Temple and Schur bounds for Mn₄Ni as a centred tetrahedron

Sites 1, 2, 4, 5 are Mn²⁺ (s = 5/2); site 3 is Ni²⁺ (s = 1). H = Σ J Sᵢ·Sⱼ over 10 bonds (model values, cm⁻¹):
J = 4 on 1–3, 1–5, 2–5, 3–4, 3–5, 4–5
J = 2 on 2–3
J = 1 on 1–2, 1–4, 2–4
Bound E(S), the lowest energy of total spin S, and find the ground state's spin.

Bounds are rounded outwards (lower ones down, upper ones up), and the squared elements w and the terms of Schur's sum are rounded up. Errors and differences come from the printed numbers.

With S(…) summing spins, H is H₀ = S₁·S₄ + 4 S(1,4)·S₃ + S(1,3,4)·S₂ + 4 S(1,2,3,4)·S₅ plus V = S₂·S₃. If S(1,4), S(1,3,4) and S(1,2,3,4) have spins a, b and c, H₀ has Kambe's levels ε = −1.5 a(a+1) + 1.5 b(b+1) − 1.5 c(c+1) + 2 S(S+1) − 34.625. Also S₂·S₃ ≥ −1×(5/2 + 1) = −3.5.

By Weyl, a sector's nth level is at least its nth ε − 3.5; ρ is this bound for n = 2. Its first Kambe state has ⟨H⟩ = η ≥ E, where each bond of V adds J × projection factors × the dot product of the groups it joins. V's squared elements w to other states follow from 6j symbols, and only nonzero ones are listed. Temple gives E ≥ η − Σw/(ρ − η) if η < ρ. The Schur complement gives E ≥ L if L < ρ and Σ w/(ε − 3.5 − L) ≤ η − L.

S = 4, 69 multiplets: (a, b, c) = (5, 4, 13/2) at ε = −82.75, (4, 4, 13/2) at −67.75, (5, 5, 13/2) at −67.75, (5, 4, 11/2) at −63.25, …
  η = −82.75 + 1×(−1/5)×10 = −84.75, and ρ = −71.25.
  To (5, 5, 13/2) at −67.75: w < 3.682
  Temple: E ≥ −84.75 − 3.682/13.5 ≥ −85.023.
  Schur: L = −85.018 works, as 3.682/13.768 ≤ 0.2675 ≤ 0.268.

S = 3, 69 multiplets: (a, b, c) = (5, 4, 11/2) at ε = −79.25, (4, 3, 11/2) at −76.25, (3, 3, 11/2) at −64.25, (4, 4, 11/2) at −64.25, …
  η = −79.25 + 1×(−1/5)×(7/2) = −79.95, and ρ = −79.75.
  To (5, 5, 11/2) at −64.25: w < 4.888
  Temple: E ≥ −79.95 − 4.888/0.2 ≥ −104.390, worse than Weyl's −82.75.
  Schur: L = −80.339 works, as 4.888/12.589 ≤ 0.3883 ≤ 0.389.

Diagonalization certifies −84.963258 ≤ E(4) ≤ −84.963257. Errors from that upper end, relative to η − E ≈ −84.75 + 84.963257 = 0.213257, with Schur and Ritz keeping the lowest Kambe states exactly:
  Weyl: ≥ −86.25 (603%)
  Temple: ≥ −85.023 (28%)
  1 state: ≥ −85.018 (26%), ≤ −84.75 (100%)
  3 to 5 states: ≥ −84.96341 (0.072%), ≤ −84.9618 (0.68%)
  11 states: ≥ −84.963258 (<0.01%), ≤ −84.963257 (<0.01%)
Second-order perturbation theory, −84.75 − 3.682/15 ≈ −84.995, is too low by 15% of η − E.

For other spins Weyl gives E(2) ≥ −78.25 from (5, 4, 9/2), E(5) ≥ −73.75 from (5, 5, 15/2), E(1) ≥ −72.75 from (5, 4, 7/2), and no less for the rest. So S = 4 is lowest, by between −80.339 + 84.963257 = 4.624257 and −79.95 + 84.963258 = 5.013258 cm⁻¹.